Ising model on the cation lattice of the Th₃P₄ structure type: how to share the energy among clusters

The infinite cation lattice of the Th₃P₄ structure type has sites (1,0,−2), (−2,1,0), (2,3,0), (0,−2,1), (3,0,2), (0,2,3), repeated with periods (4,4,4), (4,−4,4) and (−4,4,4), with metric R² = x² + y² + z². Each site has a spin σ = ±1, and H = Σ J σᵢσⱼ, counting each pair once, with couplings labelled by symmetry class.

class | R² | example | pairs per site
1 | 14 | (−2,1,0) to (0,−2,1) | 4
2 | 20 | (−2,1,0) to (2,3,0) | 2
3 | 30 | (−2,1,0) to (3,0,2) | 4

Bound the ground-state energy per site, E₀, for (J₁, J₂, J₃) = (4, 3, 1), (5, 2, 1) and (6, −5, 6).

With spatial averages C = ⟨σᵢσⱼ⟩, the energy per site is E = 4J₁C₁ + 2J₂C₂ + 4J₃C₃. If a cluster's energy ε averages to E over its symmetry images, then E₀ ≥ min ε. Equal shares divide each coefficient by the number of such terms in the cluster. Optimized shares, from a linear program, move weight between terms that are congruent under the lattice's symmetries. Consistent marginals also allow differences of congruent products that are not in H, which average to zero too. Every bound is checked exactly on all states. The clusters need not be nested, and a site's letter also stands for its value.

sites | cluster | terms in C₁, C₂, C₃ | states up to symmetry
4 | a (−2,1,0), b (2,3,0), c (3,0,2), d (−3,4,2) | 2, 1, 2 | 10
6 | a (1,0,−2), b (−2,1,0), c (2,3,0), d (0,−2,1), e (3,0,2), f (0,2,3) | 9, 3, 3 | 24
7 | a (4,2,−3), b (1,0,−2), c (−2,1,0), d (6,1,0), e (2,3,0), f (3,0,2), g (0,2,3) | 10, 3, 4 | 72
9 | a (1,0,−2), b (−2,1,0), c (2,3,0), d (0,−2,1), e (3,0,2), f (5,4,2), g (0,2,3), k (2,5,4), l (4,2,5) | 15, 6, 6 | 176
12 | a (2,5,−4), b (4,2,−3), c (1,0,−2), d (−1,4,−2), e (4,6,−1), f (−2,1,0), g (6,1,0), k (0,6,1), l (3,0,2), m (5,4,2), o (0,2,3), p (2,5,4) | 16, 6, 16 | 1044

The 6-site cluster can be checked by hand. The table below lists its states up to symmetry and a flip of all spins, with their sums of the terms in C₁, C₂, C₃, and their energies.
For (4, 3, 1), equal shares for (C₁, C₂, C₃) are (16/9, 2, 4/3), which gives ε₁ ≥ −58/9. Adding −(2/9)(ce + cf + ef) + (2/9)(ac + bf + de), which averages to 0, gives ε₁′ ≥ −6.
For (5, 2, 1), equal shares are (20/9, 4/3, 4/3), which gives ε₂ ≥ −76/9. Adding (8/9)(ce + cf + ef) − (8/9)(ac + bf + de), which averages to 0, gives ε₂′ ≥ −20/3.
For (6, −5, 6), equal shares are (8/3, −10/3, 8), which gives ε₃ ≥ −30. Adding −2(ce + cf + ef) + 2(ac + bf + de), which averages to 0, gives ε₃′ ≥ −26.

abcdef | sums of its terms | 9ε₁ | 9ε₁′ | 9ε₂ | 9ε₂′ | 3ε₃ | 3ε₃′
++++++ | 9, 3, 3 | 234 | 234 | 252 | 252 | 114 | 114
+++++− | 3, 1, 1 | 78 | 82 | 84 | 68 | 38 | 50
++++−− | 1, −1, −1 | −14 | −14 | −4 | −4 | −6 | −6
+++−++ | 3, 1, 1 | 78 | 74 | 84 | 100 | 38 | 26
+++−+− | −3, 3, −1 | −6 | −6 | −36 | −36 | −78 | −78
+++−−+ | 1, −1, −1 | −14 | −6 | −4 | −36 | −6 | 18
+++−−− | −1, 1, −3 | −34 | −30 | −44 | −60 | −90 | −78
++−+−− | 3, −3, −3 | −42 | −54 | −12 | 36 | −18 | −54
++−−++ | −3, −1, 3 | −30 | −30 | −36 | −36 | 58 | 58
++−−+− | −5, 1, 1 | −50 | −54 | −76 | −60 | −26 | −38
++−−−+ | −1, −3, 1 | −58 | −54 | −44 | −60 | 46 | 58
++−−−− | 1, −1, −1 | −14 | −22 | −4 | 28 | −6 | −30

For (4, 3, 1), take σ = −1 only where x − y − z ≡ 3 mod 4 (6-site cell). Its moments (C₁, C₂, C₃) are (0, −1, 0), so E₀ ≤ −6. The table gives a lowest state of each cluster under equal shares, and its lower bounds. Gaps, in brackets, are relative to the ordering energy (a uniformly random configuration’s energy minus this one’s), 6. Consistent marginals gain nothing over optimized shares on these clusters. An entry “same” repeats the bound to its left.

sites | lowest state | equal | optimized
4 | +−+− | −18 (200%) | same
6 | ++−−−+ | −58/9 (7.4%) | −6
7 | +−++−−+ | −46/5 (53%) | −6
9 | ++−+−+−++ | −34/5 (13%) | −6
12 | ++−−−+−+++−− | −12 (100%) | −8 (33%)

So E₀ = −6. On 6 sites equal shares pick ++−−−+, which, averaged over the cluster's symmetries, gives ⟨ac⟩ = 1/3 but ⟨ce⟩ = −1/3, although these are congruent.

For (5, 2, 1), take σ = −1 only where x ≡ 0, 3 mod 4 (6-site cell). Its moments are (−1/3, 1/3, −1/3), so E₀ ≤ −20/3. Gaps, in brackets, are relative to the ordering energy, 20/3. Consistent marginals gain nothing over optimized shares on these clusters.

sites | lowest state | equal | optimized
4 | ++−− | −20 (200%) | same
6 | ++−−+− | −76/9 (27%) | −20/3
7 | +−++−−+ | −28/3 (40%) | −20/3
9 | ++−−++−+− | −28/3 (40%) | −20/3
12 | ++−−−+−+++−− | −43/3 (115%) | −52/5 (56%)

So E₀ = −20/3.

For (6, −5, 6), take σ = +1 only where x ≡ 1 mod 2 (6-site cell). Its moments are (−1/3, 1, −1/3), so E₀ ≤ −26. Gaps, in brackets, are relative to the ordering energy, 26. Consistent marginals gain nothing over optimized shares on these clusters.

sites | lowest state | equal | optimized
4 | ++−− | −58 (123%) | same
6 | +++−−− | −30 (15%) | −26
7 | +−+++−+ | −194/5 (49%) | −26
9 | +++−−+−+− | −434/15 (11%) | −26
12 | +−++−−−−++−+ | −34 (31%) | −26

So E₀ = −26.

The linear programs for the two largest clusters took 0.07 s on 9 sites and 0.3 s on 12 sites.